The order of the low levels of Be₂Li⁹⁺ (equilateral triangle, R = 0.8 bohr)

Two electrons move in the continuum around fixed nuclei: Be(1), Be(2) and Li form an equilateral triangle of side R, where R = 0.8. In atomic units Ĥ = h₁ + h₂ + 1/r₁₂, with h = −∇²/2 − 4/r_Be(1) − 4/r_Be(2) − 3/r_Li. Energies omit the nuclear repulsion, 2·12/0.8 + 16/0.8 = 50. The point group is C2v, with Be(1) at (0, 0.40, −0.19), Be(2) at (0, −0.40, −0.19) and Li at (0, 0, 0.50). Levels are numbered 1¹A₁, 2¹A₁, … in each sector. How much of their order can be proved?

Bounds are rounded outwards (lower ones down, upper ones up). Gaps come from the printed numbers.

The states of h below −2.89 are counted by the eigenvalues above 1 of its Birman–Schwinger kernel. Expanding that in 1950 Sturmians, with a bound on the rest, shows that eigenvalue number 30 is at most 0.966, so there are only 29: 12×a₁ + 7×b₂ + 7×b₁ + 3×a₂. Gaussian orbitals |i⟩ approximate those, and 5×a₁ + 3×b₂ + a₂ + b₁ more allow for correlation. Bounds on their residuals prove h ≥ Σ eᵢ|i⟩⟨i| − 2.89(1 − P), where P projects on all 39. These are the main ones used below, with their radius about the centre of charge, their mean inverse distance from each kind of centre (which shows where they sit) and their e:

orbital | √⟨r²⟩ | ⟨1/r_Be(1)⟩ | ⟨1/r_Li⟩ | e
1a₁ | 0.507 | 2.56 | 1.65 | −18.432
1b₂ | 0.602 | 2.86 | 1.25 | −14.922
2a₁ | 0.665 | 1.53 | 3.15 | −12.852
1b₁ | 0.804 | 1.36 | 1.26 | −9.482
3a₁ | 1.1 | 1.16 | 1.02 | −7.710
4a₁ | 0.97 | 1.41 | 1.11 | −7.392
2b₂ | 1.0 | 1.20 | 1.32 | −7.141

Without repulsion a configuration has its bare energy, the sum of its e. A state with an electron outside P is only known to lie above −18.432 − 2.89 = −21.322, a ceiling on every bound from these orbitals. Bazley's projection restores part of the repulsion: by Cauchy–Schwarz, 1/r₁₂ is at least the operator that is (Q r₁₂ Q)⁻¹ on a set Q of configurations and 0 elsewhere, so that replacement lowers every level. Here Q holds all 1521 products, and the true Ĥ in the same space gives upper bounds (35 s). Each gap is relative to the level's distance below the one-electron ion at −18.415.

level | leading configuration (uncertified) | its bare energy | lower | upper | gap
1¹A₁ | (1a₁)² 98% | −18.432 − 18.432 = −36.864 | −35.044 | −34.909 | 0.82%
1³B₂ | 1a₁ 1b₂ over 99% | −18.432 − 14.922 = −33.354 | −32.101 | −32.040 | 0.45%
1¹B₂ | 1a₁ 1b₂ 98% | −18.432 − 14.922 = −33.354 | −31.139 | −30.891 | 2.0%
1³A₁ | 1a₁ 2a₁ over 99% | −18.432 − 12.852 = −31.284 | −30.052 | −30.002 | 0.43%
2¹A₁ | 1a₁ 2a₁ 95% | −18.432 − 12.852 = −31.284 | −29.681 | −29.567 | 1.0%
3¹A₁ | (1b₂)² 94% | −14.922 − 14.922 = −29.844 | −28.027 | −27.798 | 2.4%
1³B₁ | 1a₁ 1b₁ over 99% | −18.432 − 9.482 = −27.914 | −26.751 | −26.684 | 0.81%
2³B₂ | 1b₂ 2a₁ over 99% | −14.922 − 12.852 = −27.774 | −26.576 | −26.516 | 0.74%
1¹B₁ | 1a₁ 1b₁ 98% | −18.432 − 9.482 = −27.914 | −26.566 | −26.420 | 1.8%
2¹B₂ | 1b₂ 2a₁ 96% | −14.922 − 12.852 = −27.774 | −26.412 | −26.299 | 1.4%
2³A₁ | 1a₁ 3a₁ 99% | −18.432 − 7.710 = −26.142 | −25.174 | −25.137 | 0.55%
4¹A₁ | 1a₁ 3a₁ 97% | −18.432 − 7.710 = −26.142 | −25.037 | −24.956 | 1.2%
3³A₁ | 1a₁ 4a₁ 99% | −18.432 − 7.392 = −25.824 | −24.707 | −24.657 | 0.80%
5¹A₁ | 1a₁ 4a₁ 91% | −18.432 − 7.392 = −25.824 | −24.610 | −24.516 | 1.5%
3³B₂ | 1a₁ 2b₂ 98% | −18.432 − 7.141 = −25.573 | −24.557 | −24.511 | 0.75%
3¹B₂ | 1a₁ 2b₂ 95% | −18.432 − 7.141 = −25.573 | −24.457 | −24.360 | 1.6%

The same calculation puts every other level at −24.010 or above, so exactly 9·1 + 7·3 = 30 states lie lower, counting each level's spin and spatial degeneracy. The proved order is 1¹A₁ < 1³B₂ < 1¹B₂ < 1³A₁ < 2¹A₁ < 3¹A₁ < 1³B₁ < {2³B₂, 1¹B₁} < 2¹B₂ < 2³A₁ < 4¹A₁ < 3³A₁ < {5¹A₁, 3³B₂} < 3¹B₂, with overlapping enclosures in braces.

Separate Temple–Lehmann bounds with correlated Gaussians narrow 1¹A₁ to [−34.9160390, −34.9159661], 1³B₂ to [−32.0424141, −32.0423655], 1¹B₂ to [−30.9050688, −30.9049846], 2¹A₁ to [−29.57406, −29.57368] and 3¹A₁ to [−27.81157, −27.81101].

Where one configuration makes up at least half of both a triplet and a singlet of the same symmetry, the best of these enclosures test Hund's rule. The means are those of the pure configuration in each spin:

configuration | levels | ⟨r₁₂⟩ | ⟨1/r₁₂⟩ | singlet − triplet | lower level
1a₁ 1b₂ | 1³B₂, 1¹B₂ | 0.872, 0.530 | 1.28, 2.56 | [1.1372967, 1.1374295] | triplet
1a₁ 2a₁ | 1³A₁, 2¹A₁ | 0.892, 0.722 | 1.27, 1.82 | [0.42794, 0.47832] | triplet
1a₁ 1b₁ | 1³B₁, 1¹B₁ | 0.938, 0.828 | 1.23, 1.54 | [0.118, 0.331] | triplet
1b₂ 2a₁ | 2³B₂, 2¹B₂ | 0.914, 0.867 | 1.23, 1.49 | [0.104, 0.277] | triplet
1a₁ 3a₁ | 2³A₁, 4¹A₁ | 1.15, 1.12 | 1.02, 1.24 | [0.100, 0.218] | triplet
1a₁ 4a₁ | 3³A₁, 5¹A₁ | 1.00, 0.971 | 1.18, 1.38 | [0.047, 0.191] | triplet
1a₁ 2b₂ | 3³B₂, 3¹B₂ | 1.10, 1.08 | 1.07, 1.20 | [0.054, 0.197] | triplet